One qubit and two modes with transverse and rotating-wave coupling

With Pauli matrices X, Y, Z and untruncated oscillators a and b, in units of a's quantum,
H = 1.5Z + a†a + 0.5b†b + 0.5X(a + a†) + [(X − iY)b† + h.c.].
Bound the ground energy E from below, by sums of squares and by constraints on the ground state's moments.

Bounds are rounded outwards (lower ones down, upper ones up). Gaps and percentages come from the printed numbers, unless stated otherwise.

H is real and commutes with Z(−1)^(a†a + b†b). A Ritz state with up to 16 quanta gives E ≤ −2.61116, which is S ≈ 1.11 below the uncoupled level at −1.500. Dropping the squares A†A with A = 0.5X + a and 0.5A†A with A = 2X − 2iY + b leaves −4.25 − 2.5Z, so E ≥ −6.7500, a gap of 3.7 S.

Any other squares A†A may be dropped too, if what remains acts on the qubit alone. Letting A combine a, a†, b, b† and qubit operators of the same symmetry gives −4.3871, closing 57% of that gap. Further terms in A, the best pair first:
Zb and Zb†: −2.6711, 99% closed (in their place, the pair with Za would reach about −4.1774).

Pruned and rounded, such a certificate is H = R + Σ Qᵢⱼvᵢ†vⱼ, with Q positive semidefinite and given by its lower triangle:
v = (X, iY, a, b, b†, Zb, Zb†),
Q = [1.39; −0.63, 1.14; 0.5, 0, 1; 0.33, −0.33, 0, 0.13; 0.17, 0.17, 0, 0, 0.12; −0.33, 0.33, 0, −0.12, 0, 0.13; 0.17, 0.17, 0, 0, 0.12, 0, 0.12].
Expanding reproduces H's terms with oscillators, here up to adjoints:
Xa: 0.5
Xb: 0.33 + 0.17 + 0.33 + 0.17 = 1
iYb: 0.33 + 0.17 + 0.33 + 0.17 = 1
a†a: 1
b†b: 0.13 + 0.12 + 0.13 + 0.12 = 0.5
Zb†b: −2·0.12 + 2·0.12 = 0
What remains is R = −2.77, so E ≥ −2.77. This short version closes 96% of the first gap.

Allowing every A that is linear in the oscillators is the same as minimizing ⟨H⟩ over moments of degree 2 with all ⟨A†A⟩ ≥ 0, and gives −2.6708. An eigenstate also has ⟨[H, O]⟩ = 0, which that optimum violates. Of the most violated cases, these four gain most, with shares from unrounded bounds:
[H, Xb] = −1 − Z − 0.5Xb + 3iYb + 2(Zb² − Zb†b) has the mean 0.76. Imposed alone, it closes 50% of what is left.
[H, Xa] = −0.5 − Xa + 3iYa + 2(Zab − Zb†a) has the mean 0.15. Imposed alone, it closes 7.8% of what is left.
[H, iYb] = −1 − Z + 3Xb − 0.5iYb − Zab − Za†b − 2(Zb² + Zb†b) has the mean −0.72. Imposed alone, it closes 6.7% of what is left.
[H, iYa] = −0.5Z + 3Xa − iYa − Za² − Za†a − 2(Zab + Zb†a) has the mean −0.21. Imposed alone, it closes 3.9% of what is left.
A ground state has ⟨O†[H, O]⟩ ≥ 0 as well, since O cannot lower its energy. The cases that limit the fourth moments are
O = a²: ⟨Xa†²a + 2a†²a²⟩ ≤ 0.
O = ab: ⟨Xa†b†a − iYa†b†a + 0.5Xa†b†b + 1.5a†b†ab⟩ ≤ 0.
O = b²: ⟨2Xb†²b − 2iYb†²b + b†²b²⟩ ≤ 0.

In the table O runs over the products whose commutator fits the degree, and ⟨Oᵢ†[H, Oⱼ]⟩ is a positive matrix.
constraints | moments | lower bound | gap/S | time
degree 2: squares | 17 | −2.6708 | 0.054 | 10 ms
and [H, O] | 17 | −2.6295 | 0.017 | 10 ms
and O†[H, O] | 17 | −2.6294 | 0.016 | 20 ms
degree 4: squares alone | 75 | −2.6708 | 0.054 | 60 ms
and O†[H, O] for O = a², ab, b² | 75 | −2.6250 | 0.012 | 40 ms
and [H, O] | 75 | −2.6167 | 0.0050 | 40 ms
and O†[H, O] | 75 | −2.6145 | 0.0030 | 90 ms
Squares of degree 4 alone gain nothing, as their quartic terms cannot cancel. The solver's residuals are bounded with the ground state's ‖aᵏψ‖ ≤ 0.5ᵏ and ‖bᵏψ‖ ≤ 4ᵏ, which follow from taking those powers for O. Maximizing ⟨H⟩ under the last row's constraints gives E ≤ −2.592 with no trial state.

With ⟨H⟩ held below the Ritz bound, the sixth row encloses these moments of the equal mixture of ground states:
moment | first row's optimum (uncertified) | proved
⟨Z⟩ | −0.281 | [−0.30, −0.28]
⟨Xa⟩ | −0.454 | [−0.42, −0.36]
⟨Xb⟩ | −1.705 | [−1.61, −1.38]
⟨iYb⟩ | −0.141 | [−0.46, −0.23]
⟨a²⟩ | 0.227 | [0.18, 0.21]
⟨a†a⟩ | 0.222 | [0.17, 0.21]
⟨b†b⟩ | 3.351 | [3.20, 3.67]